When do the charges 4 and −5 bind the state (0,0,1)?

An electron in ℝ³ has H = −½Δ − 4/r_A + 5/r_B in atomic units, with A and B fixed R apart. In ξ = (r_A+r_B)/R and η = (r_B−r_A)/R, that state has axial angular momentum m = 1, no node in ξ and no node in η. We enclose the critical distance R* beyond which its energy E is negative.

Bounds are rounded outwards (lower ones down, upper ones up). Gaps and percentages come from the printed bounds, and the last table's shares are rounded down.

Far apart it is A's n = 2 parabolic state with n₁ = 0 and n₂ = 0, and E ≈ −2 + 5/R, whose first two terms cancel at R = 2.5. By scaling, a level once bound stays so as R grows. At zero energy, 2r_Ar_B·H splits into X = −∂(ξ²−1)∂ + 1/(ξ²−1) + Rξ and Y = −∂(1−η²)∂ + 1/(1−η²) − 9Rη. The state is bound exactly when X's lowest eigenvalue α and Y's lowest β have α + β < 0.
Put κ² = 2R and x = κ(ξ−1). Expand in Laguerre functions, f = √x e^(−x/2) Σ cₖLₖ⁽¹⁾(x), whose squared norms go as the binomials C(k+1,1). X is the diagonal κ(2k+2) + κ²/2 + ¼, plus D†D with D = x d/dx + ½, minus 0.5κ/(x+2κ). D†D is a sum of squares, Σ ¼C(k+1,1)[k·cₖ₋₁ − (k+2)cₖ₊₁]². The last term is −1/4 plus more squares, since f²x/(x+2κ) is the minimum of (f−d)² + xd²/(2κ) over a second series d with coefficients dₖ. On series Σ (2l+1)uₗPₗ⁽¹⁾(η) of associated Legendre functions, Y has the form Σ C(l+1,2)[(2l+1)(l²+l−9R)uₗ² + 9R(l+2)(uₗ−uₗ₊₁)²]. Dropping squares lowers every eigenvalue, setting coefficients to zero raises it, and the negative pivots of Gaussian elimination count a form's negative eigenvalues. Forms are shown rounded, but their pivots come from the exact ones.

Take κ = 1.95, so R = 1.90125, and drop the squares that reach k ≥ 3 or l ≥ 6. X − 6 leaves a tail ≥ 11.5 and
−0.1988c₀² + 7.403c₁² + 22.80c₂² + 0.25(2c₁)² + 0.5(c₀ − 3c₂)² + 0.25(c₀ − d₀)² + 0.5(c₁ − d₁)² + 0.75(c₂ − d₂)² + 0.1282(d₀ − d₁)² + 0.3846(d₁ − d₂)²,
with the pivots 0.378 (d₀), 0.386 (c₀), 0.951 (d₁), 8.64 (c₁), 0.974 (d₂), 21.3 (c₂), so α ≥ 6. Y + 6 leaves a tail ≥ 30.8 and this matrix:
l | diagonal | to l+1 | pivot
1 | 24 | −51.33 | 24.0
2 | 180 | −205.3 | 70.2
3 | 756 | −513.3 | 155
4 | 2340 | −1027 | 644
5 | 4143 | – | 2508
With no negative pivot, β ≥ −6, so R* ≥ 1.90125.

Take κ = 2.05, so R = 2.10125, and zero the coefficients with k ≥ 3 or l ≥ 6. X − 7 leaves the form
−0.7988c₀² + 6.603c₁² + 22.20c₂² + 0.25(2c₁)² + 0.5(c₀ − 3c₂)² + 0.75(2c₁)² + (3c₂)² + 0.25(c₀ − d₀)² + 0.5(c₁ − d₁)² + 0.75(c₂ − d₂)² + 0.1220(d₀ − d₁)² + 0.3659(d₁ − d₂)² + 0.7317d₂²,
with the pivots 0.372 (d₀), −0.217 (c₀), 0.979 (d₁), 10.8 (c₁), 1.71 (d₂), 46.3 (c₂), so α < 7. Y + 7 leaves this matrix:
l | diagonal | to l+1 | pivot
1 | 27 | −56.73 | 27.0
2 | 195 | −226.9 | 75.8
3 | 798 | −567.3 | 118
4 | 2430 | −1135 | −287
5 | 6105 | – | 10597
With one negative pivot, β < −7, so R* < 2.10125.

With R tuned, longer cuts close in on R*:
Laguerre terms | Legendre terms | R* ≥ | R* < | gap/R* | time
2 | 2 | 0.99 | 3.11 | 106% | 10 ms
2 | 3 | 1.51 | 2.14 | 31% | 10 ms
2 | 4 | 1.83 | 2.04 | 10% | 10 ms
3 | 5 | 1.997 | 2.009 | 0.60% | 10 ms
4 | 6 | 2.0022 | 2.0077 | 0.27% | 20 ms
6 | 6 | 2.00641 | 2.00686 | 0.022% | 20 ms
9 | 7 | 2.0067841 | 2.0067894 | 0.00026% | 30 ms
13 | 8 | 2.00678853 | 2.00678862 | 4.5×10⁻⁶% | 50 ms
The estimate 2.5 was 25% too large.

Past 2.01, separation at E < 0 encloses the energy:
R | E | share of −2, at least | large-R series
2.2 | [−0.0965, −0.0964] | 4.8% | 0.273
2.6 | [−0.296, −0.295] | 14% | −0.0769
3.2 | [−0.550, −0.549] | 27% | −0.438
4 | [−0.805, −0.804] | 40% | −0.750
6 | [−1.19, −1.18] | 59% | −1.17
10 | [−1.51, −1.50] | 75% | −1.50